Inner projections for two charged anyons with statistics parameter 1/3 in a trap

Two anyons in a plane gain the phase exp(iπα), α = 1/3, on exchange, and their wavefunction vanishes at contact. They have H = ½(p₁² + p₂² + r₁² + r₂²) + V in oscillator units, with V = 8/r at distance r. E is the lowest level with relative angular momentum 2 + α and an unexcited centre of mass.

Bounds are rounded outwards (lower ones down, upper ones up). Gaps come from the printed numbers.

Write the state as f(r) times the free r^(7/3) exp(−r²/4). On f, H = 13/3 + K + V, and means ⟨…⟩ have the weight r^(17/3) exp(−r²/2). Here Krᵏ = k rᵏ − k(k + 14/3) rᵏ⁻², so Kr = −(17/3)/r + r and Kr² = −40/3 + 2r². Its levels are 0, 2, 4, 6, … ⟨Krᵏ⟩ = 0 and ⟨r⟩ = μ = √2 Γ(23/6)/Γ(10/3) ≈ 2.487298 give ⟨r⁻¹⟩ = (3/17)μ, ⟨r²⟩ = 20/3, ⟨r³⟩ = (23/3)μ, ⟨r⁴⟩ = 520/9 and ⟨r⁵⟩ = (667/9)μ.

Schwarz's inequality gives V ≥ |g⟩⟨g|/⟨g²/V⟩ for any g. Choosing g = (K − ε)f makes this weaker repulsion solvable: it lifts as many of K's levels above ε as the quadratic form G = ⟨fg⟩ + ⟨g²/V⟩ has negative directions. Try f = 1 + (24/17)r, with Kf = −8/r + (24/17)r and 1/V = r/8:
⟨f²⟩ = ⟨1 + (48/17)r + (576/289)r²⟩ = 1 + (48/17)μ + 3840/289 = 4129/289 + (48/17)μ
⟨f Kf⟩ = ⟨−8/r − 192/17 + (24/17)r + (576/289)r²⟩ = −(24/17)μ − 192/17 + (24/17)μ + 3840/289 = 576/289
⟨rf²⟩ = ⟨r + (48/17)r² + (576/289)r³⟩ = μ + 320/17 + (4416/289)μ = 320/17 + (4705/289)μ
⟨rf Kf⟩ = ⟨−8 − (192/17)r + (24/17)r² + (576/289)r³⟩ = −8 − (192/17)μ + 160/17 + (4416/289)μ = 24/17 + (1152/289)μ
⟨r(Kf)²⟩ = ⟨64/r − (384/17)r + (576/289)r³⟩ = (192/17)μ − (384/17)μ + (4416/289)μ = (1152/289)μ.
So G ≈ 3.2324 − 24.142ε + 7.4147ε², negative from 0.140 to 3.116. K's next level is 2, so this proves only E − 13/3 ≥ 2. This f has the exact cusp, so (K + V)f = 192/17 + (24/17)r, with mean 3.17932 and variance 0.223. Temple's bound would need a mean below the free level 2.

At ε = 3.083, two levels must be lifted:
f = 1 + 0.3r − 0.22r²
g ≈ −1.7/r − 0.149667 − 0.6249r + 0.23826r² (used unrounded)
⟨fg⟩ ≈ −0.6274
⟨g²/V⟩ ≈ 0.2888;
f = 1 + 0.11r + 0.74r²
g ≈ −0.623333/r − 12.9497 − 0.22913r − 0.80142r² (used unrounded)
⟨fg⟩ ≈ ⟨−0.623333/r − 13.0182 − 2.11486r − 10.4094r² − 0.257712r³ − 0.593051r⁴⟩ ≈ −127.128
⟨g²/V⟩ ≈ ⟨0.0485681/r + 2.01799 + 20.9974r + 0.866677r² + 2.60109r³ + 0.0459073r⁴ + 0.0802843r⁵⟩ ≈ 127.097.
G ≈ [[−0.3386, −0.00110], [−0.00110, −0.031]] is negative definite, so E − 13/3 ≥ 3.083. Bazley's projection on 1, 2, 4, 8 and 16 of K's eigenfunctions gives 2.000, 3.08365, 3.08376, 3.083843 and 3.0838668.

Building f from the first n of 1, r, r², …, with Rayleigh–Ritz in the same, encloses E − 13/3. Gaps are relative to V's shift of this level, about 3.08.
n | lower | upper | gap | time
2 | 3.070 | 3.108 | 1.2% | 7 ms
3 | 3.08366 | 3.08413 | 0.015% | 10 ms
4 | 3.083871826 | 3.083871852 | 8.4×10⁻⁷% | 10 ms
So 7.417205159 ≤ E ≤ 7.417205186.